Eight quantum particles joined as a tree with four leaves: bounds from springs

Eight distinguishable particles of mass 1 move in the one-dimensional continuum at zero total momentum. They are bonded along 12, 13, 15, 26, 34, 67, 68, and H = Σpᵢ²/2mᵢ + Σ_bonds v(r), with ħ = 1. Bound the ground-state energy E for v = √r and v = r.

Bounds are rounded outwards (lower ones down, upper ones up), and the constants in their formulas in the safe direction. Percentages come from the printed numbers.

If the kinetic energy is at least Σap², with each p conjugate to its bond, then E is at least the sum of the lowest levels e(a) of ap² + v. The naive split divides each particle's 1/2m equally among its bonds. Any springs kr²/2 on the bonds give a split that wastes nothing: if their ground state has ⟨r²⟩ = (1/2)D on a bond, then a = kD²/2 and p = Σₗ⟨rₗ·r⟩pₗ/⟨r²⟩ (optimized Hall–Post). In the tables D, a and e are rounded down in turn, and sums count each bond of a row. For k = 1 the normal modes' z = ω² solve (z − 1)(z⁶ − 13z⁵ + 63z⁴ − 141z³ + 147z² − 63z + 8) = 0, and are 0.214, 0.618, 1, 1.50, 2.35, 3.84, 4.48, so Σω = ΣD ≈ 9.08.
bonds | naive a | D | a
12 | 1/6 + 1/4 = 5/12 | 1.24095 | 0.76997
13 | 1/6 + 1/4 = 5/12 | 1.25771 | 0.79091
15 | 1/6 + 1/2 = 2/3 | 1.32539 | 0.87832
26 | 1/4 + 1/6 = 5/12 | 1.24602 | 0.77628
34 | 1/4 + 1/2 = 3/4 | 1.35549 | 0.91867
67, 68 | 1/6 + 1/2 = 2/3 | 1.32807 | 0.88188

For v = √r, scaling gives e(a) ≥ 1.05961 a^(1/5). The best springs obey k ∝ 1/D^(3/4), solved by iteration (0.07 s) and rounded.
bond | naive e | e at k = 1 | tuned k | D | a | e
12 | 0.8894 | 1.00563 | 1 | 1.24387 | 0.77360 | 1.00658
13 | 0.8894 | 1.01104 | 0.98 | 1.27366 | 0.79488 | 1.01206
15 | 0.9770 | 1.03246 | 0.93 | 1.37160 | 0.87479 | 1.03163
26 | 0.8894 | 1.00727 | 0.99 | 1.25479 | 0.77937 | 1.00807
34 | 1.0003 | 1.04178 | 0.9 | 1.42570 | 0.91467 | 1.04087
67 (×2) | 0.9770 | 1.03330 | 0.93 | 1.37555 | 0.87984 | 1.03282
Summing over bonds gives E ≥ 6.5995 (naive), 7.16478 (k = 1) and 7.16485 (tuned k). Parabolas α + 0.584 kr²/2 that touch v lie above it, so envelope theory gives Σα + (1/2)Σω ≤ 5.0702 + 4.4258 × √0.584, and E ≤ 8.4524. A Gaussian with variances sD has ⟨H⟩ ≤ 1.1065/s + 6.1809 s^(1/4), so E ≤ 7.2270 at s = 0.766. Write it as exp(−ρ²/4s). Any function of this hyperradius ρ sees at most −0.63229∇² + 3.9054 √ρ in 7 dimensions, the operator that reproduces those terms, so E ≤ 7.2111. On a tree, a product of two-body ground states has no cross terms, so E ≤ 7 e(1) ≤ 7.4174, as e(1) ≤ 1.05962.
Thus 7.16485 ≤ E ≤ 7.2111. Relative to the best upper bound, the three splits fall short by 8.5%, 0.64% and 0.64%, and the envelope misses by 17%. Tuning the springs closes under 1% of the gap left at k = 1.

For v = r, scaling gives e(a) ≥ 1.01879 a^(1/3). The best springs obey k ∝ 1/√D, solved by iteration (0.07 s) and rounded.
bond | naive e | e at k = 1 | tuned k | D | a | e
12 | 0.7609 | 0.93377 | 1 | 1.24233 | 0.77169 | 0.93447
13 | 0.7609 | 0.94216 | 0.99 | 1.26601 | 0.79337 | 0.94314
15 | 0.8899 | 0.97566 | 0.96 | 1.35116 | 0.87630 | 0.97491
26 | 0.7609 | 0.93631 | 1 | 1.24792 | 0.77865 | 0.93727
34 | 0.9256 | 0.99038 | 0.94 | 1.39624 | 0.91625 | 0.98951
67 (×2) | 0.8899 | 0.97698 | 0.96 | 1.35445 | 0.88057 | 0.97650
Summing over bonds gives E ≥ 5.8780 (naive), 6.73224 (k = 1) and 6.73230 (tuned k). Parabolas α + 1.37 kr²/2 that touch v lie above it, so envelope theory gives Σα + (1/2)Σω ≤ 2.6274 + 4.4769 × √1.37, and E ≤ 7.8675. A Gaussian with variances sD has ⟨H⟩ ≤ 1.1193/s + 6.4059 √s, so E ≤ 6.7682 at s = 0.496. Functions of its hyperradius see at most −0.63960∇² + 2.5090 ρ in 7 dimensions, so E ≤ 6.7584. On a tree, a product of two-body ground states has no cross terms, so E ≤ 7 e(1) ≤ 7.1316, as e(1) ≤ 1.0188.
Thus 6.73230 ≤ E ≤ 6.7584. Relative to the best upper bound, the three splits fall short by 13%, 0.39% and 0.39%, and the envelope misses by 16%. Tuning the springs closes under 1% of the gap left at k = 1.